Free energy of a lattice gas with plaquette interactions

Each site of the infinite square lattice is empty (0) or occupied (1). Every 2×2 block has Boltzmann weight 2 with one particle, just an adjacent pair or four particles; 1 with three particles; and is otherwise forbidden. Bound κ = lim Z^(1/N), where Z sums these weights on a rectangle of N sites with free boundaries. The free energy per site is −kT ln κ.

Bounds are rounded outwards (lower ones down, upper ones up), and the gaps between them come from the printed numbers.

Let λₙ and μₙ be the growth factors of Z per row on an open strip and on a cylinder, with rows of n sites. Building Z column by column instead uses a matrix S that is symmetric, because the weights are mirror symmetric. Rayleigh's principle for S, with half of a strip as trial vector, gives κ^(n−m) ≥ λₙ/λₘ for odd m < n, and tr Sⁿ gives κⁿ ≤ μₙ for even n (Calkin–Wilf).

Each growth factor is the top eigenvalue of a transfer matrix T. Rows equivalent under spatial symmetry form one class. Entry (i, j) sums the weights of all rows of class j that can follow one of class i. Rows that are forbidden, or that nothing can follow, are left out.

Strip of 1, on 0, 1: T = [1 1; 1 1], so λ₁ = 2.
Strip of 2, on 00, 01, 11: T = [0 4 2; 2 2 1; 2 2 2] has the characteristic factor x³ − 4x² − 10x + 8, so λ₂ ≈ 5.5436.
Cylinder of 2, joined both ways round, on 00, 01, 11: T = [0 8 4; 4 4 1; 4 2 4] has the characteristic factor x³ − 8x² − 34x + 128, so μ₂ ≈ 10.111.
Strip of 3, on 000, 001, 010, 011, 101, 111: T = [0 0 4 8 4 4; 0 4 0 2 4 2; 4 0 4 4 0 1; 4 2 2 5 0 2; 4 8 0 0 4 1; 4 4 1 4 1 4] maps (9, 5, 6, 7, 7, 8) to (140, 78, 96, 109, 112, 129), so 140/9 ≤ λ₃ ≤ 129/8. Numerically, λ₃ ≈ 15.765.
Cylinder of 3, on 000, 001, 011, 111: T = [0 0 24 8; 0 0 8 2; 8 8 8 2; 8 6 6 8] maps (42, 13, 31, 36) to (1032, 320, 760, 888), so 760/31 ≤ μ₃ ≤ 888/36. Numerically, μ₃ ≈ 24.569.
Strip of 4, on 0000, 0001, 0010, 0011, 0101, 0110, 0111, 1001, 1011, 1111: T = [0 0 0 0 16 8 16 0 16 8; 0 0 8 8 8 0 4 0 12 4; 0 8 0 0 8 4 6 0 4 2; 0 8 0 0 4 2 6 4 8 4; 8 8 8 4 8 0 2 0 4 1; 8 0 8 4 0 8 8 0 0 2; 8 4 6 6 2 4 10 0 1 4; 0 0 0 8 0 0 0 0 8 2; 8 12 4 8 4 0 1 4 8 2; 8 8 4 8 2 2 8 2 4 8] maps (57, 36, 27, 30, 37, 33, 40, 15, 43, 47) to (2560, 1616, 1222, 1334, 1675, 1470, 1779, 678, 1922, 2130), so 1334/30 ≤ λ₄ ≤ 2130/47. Numerically, λ₄ ≈ 44.869.
Cylinder of 4, on 0000, 0001, 0011, 0101, 0111, 1111: T = [0 0 0 32 64 16; 0 16 0 16 20 4; 0 0 8 0 16 4; 16 32 0 16 8 1; 16 20 16 4 17 4; 16 16 16 2 16 16] maps (50, 23, 10, 33, 31, 34) to (3584, 1652, 712, 2346, 2215, 2434), so 2346/33 ≤ μ₄ ≤ 1652/23. Numerically, μ₄ ≈ 71.504.

Each eigenvalue lies between a Rayleigh quotient and the largest ratio (Tv)ᵢ/vᵢ of a positive vector (Collatz–Wielandt), and what follows uses those enclosures unrounded, or the exact values. The table skips some odd n, takes the best m, and gives the least gap so far in ln κ over the estimated entropy, Δ ≈ 0.45 per site.
n | m | κ ≥ | κ ≤ | gap/Δ | time
2 | 1 | 2.7717 | 3.1798 | 31% | <0.01 s
3 | 1 | 2.8076 | – | 28% | <0.01 s
4 | 3 | 2.8460 | 2.9080 | 4.8% | <0.01 s
5 | 3 | 2.8478 | – | 4.6% | <0.01 s
6 | 5 | 2.8488 | 2.8659 | 1.3% | <0.01 s
8 | 7 | 2.8492 | 2.8552 | 0.47% | <0.01 s
10 | 7 | 2.8494 | 2.8517 | 0.18% | 0.01 s
12 | 9 | 2.84947 | 2.85042 | 0.074% | 0.04 s
14 | 11 | 2.84949 | 2.84991 | 0.033% | 0.2 s
15 | 13 | 2.84949 | – | 0.033% | 0.2 s
16 | 13 | 2.84949 | 2.84969 | 0.016% | 0.9 s

Parity matters here: λ₇/λ₆ = 2.849712 exceeds κ.

Altogether 1.047140 ≤ ln κ ≤ 1.047211. With all weights raised to the powers 1 ∓ 0.02, μ₁₆ gives κ ≤ 2.81608 and κ ≤ 2.88383. As ln κ is convex in that power, chords to κ ≥ 2.84949 bound its slope, the mean log weight per site: 0.5897 ≤ ⟨ln w⟩ ≤ 0.5990. So the entropy has 0.4481 ≤ ln κ − ⟨ln w⟩ ≤ 0.4576.